Six spin-½ electrons on Haldane's sphere at 2l = 8 with V₀ and V₁ repulsion, total spin 2

N = 6 spin-½ electrons share the 9 orbitals of one Landau level on a sphere, a finite shell with l = 4. That is the value 2l = 2 N − 4 of the Haldane–Rezayi ν = 1/2 state. With n_m the number of pairs of angular momentum 2l − m (spin triplets for odd m, singlets otherwise), and Haldane's pseudopotentials V_m as coefficients,
H = n₀ + 0.1 n₁.
Bound the lowest energy E with total spin S = 2.

After allowing for any numerical error, bounds are rounded outwards (lower ones down, upper ones up), and the certificate's constant down. Gaps come from the printed numbers.

The 9 numbers n_m ≥ 0 sum to 15, of which S(S + 1)/2 + 3N(N − 2)/8 = 12 are triplets. Spread evenly over the pair states they give 1.633, the mean energy of all 1,050 states with S = S_z = 2. The best S = 2 vector in 90 occupation states (20 ms) gives E ≤ 0.431. Gaps to the upper bound are given as shares of the 1.202 gained below that mean.

Minimizing ⟨H⟩ over mean n_m, under conditions that every state obeys, bounds E from below. The rank-k density multipole has the square G_k = 6 + 2 Σ R_k(m) n_m ≥ 0, where the 6j symbol in R_k(m) = 9(−1)^m{4 4 8−m; 4 4 k} makes it a polynomial in x = (8 − m)(9 − m)/40 − 1: R₁ = x, R₂ = (120 x² + 3 x − 40)/77. The spin density gives G′_k = 18 + 2 (Σ_triplet − 3 Σ_singlet) R_k n_m ≥ 0.
The G_k with k ≤ 1 leave the bound at the trivial 0.
With G₁ and G₂ alone, the minimum 0.252 has n₁ ≈ 2.52, n₂ = 3, n₃ = 90/13 and n₇ = 23/9, where R₂ ≈ −0.255, −0.514, −0.432, 0.850 and G₁ = G₂ = 0.
Each row gives the bound, and the multipole that its minimum violates most (relative to its constant term), both from unrounded n_m.
conditions | E ≥ | gap | worst multipole | time
G_k, k ≤ 1 | 0.000 | 36% | G₂ = −7.2 | <1 ms
G_k, k ≤ 2 | 0.252 | 15% | all ≥ 0 | <1 ms
all G_k, G′_k | 0.252 | 15% | all ≥ 0 | 2 ms

A rounded certificate for the full linear program subtracts
0.067 G₁ + 0.0366 G₂ + 0.0342 (triplets − 12)
from H, leaving the constant −0.21120 and pair energies ≥ 0.03083. So E ≥ 15·0.03083 − 0.21120 ≥ 0.251. The best trial state's excess of 0.180 over that sits, by unrounded values, in G₂ (35%), n₄ (26%), n₅ (19%), G₁ (11%) and n₆ (6%), with the other 3% in smaller terms. The unrounded certificate, which isn't printed, proves the stronger 0.252.

For cubic O, O†O + OO† has no three-body part, so it constrains the n_m too. Its positivity for O = a†a†a† (T1: 18 blocks up to 3×3, 20 ms) leaves the bound as it is. Adding O = a†a†a (T2: 24 blocks up to 9×9, 60 ms) gives 0.316 (gap 9.6%). In all, 0.316 ≤ E ≤ 0.431, with the lower bound from the run with T2, whose own certificate isn't printed.

The mean n_m at each optimum, and the structure factor from all the unrounded n_m (uncertified):
m | x | spread evenly | linear program | + T1, T2 | best trial
0 | 0.80 | 1.13 | 0 | 0.00 | 0.003
1 | 0.40 | 5.00 | 2.52 | 3.16 | 4.27
2 | 0.05 | 0.87 | 3.00 | 2.81 | 1.69
3 | −0.25 | 3.67 | 6.92 | 5.15 | 4.02
4 | −0.50 | 0.60 | 0 | 0.10 | 1.00
5 | −0.70 | 2.33 | 0 | 2.10 | 2.59
6 | −0.85 | 0.33 | 0 | 0.00 | 0.26
7 | −0.95 | 1.00 | 2.56 | 1.59 | 1.12
8 | −1.00 | 0.07 | 0 | 0.09 | 0.04
G_k/6 for k = 1, …, 8, linear program: 0, 0, 0.56, 2.13, 0.37, 0.15, 0.97, 0.26.
+ T1, T2: 0.00, 0.14, 0.65, 1.38, 0.75, 0.54, 0.57, 0.39.
Best trial: 0.05, 0.29, 0.69, 0.74, 0.69, 0.68, 0.62, 0.54.

The same conditions, spin by spin:
S | E ≥ | E ≤
0 | 0.254 | 0.298
1 | 0.272 | 0.369
2 | 0.316 | 0.431
3 | 0.426 | 0.501
The ground state must have S = 0 or 1. A Zeeman term −B S_z forces S = 3 when B > 0.185, and can't when 0 ≤ B < 0.042.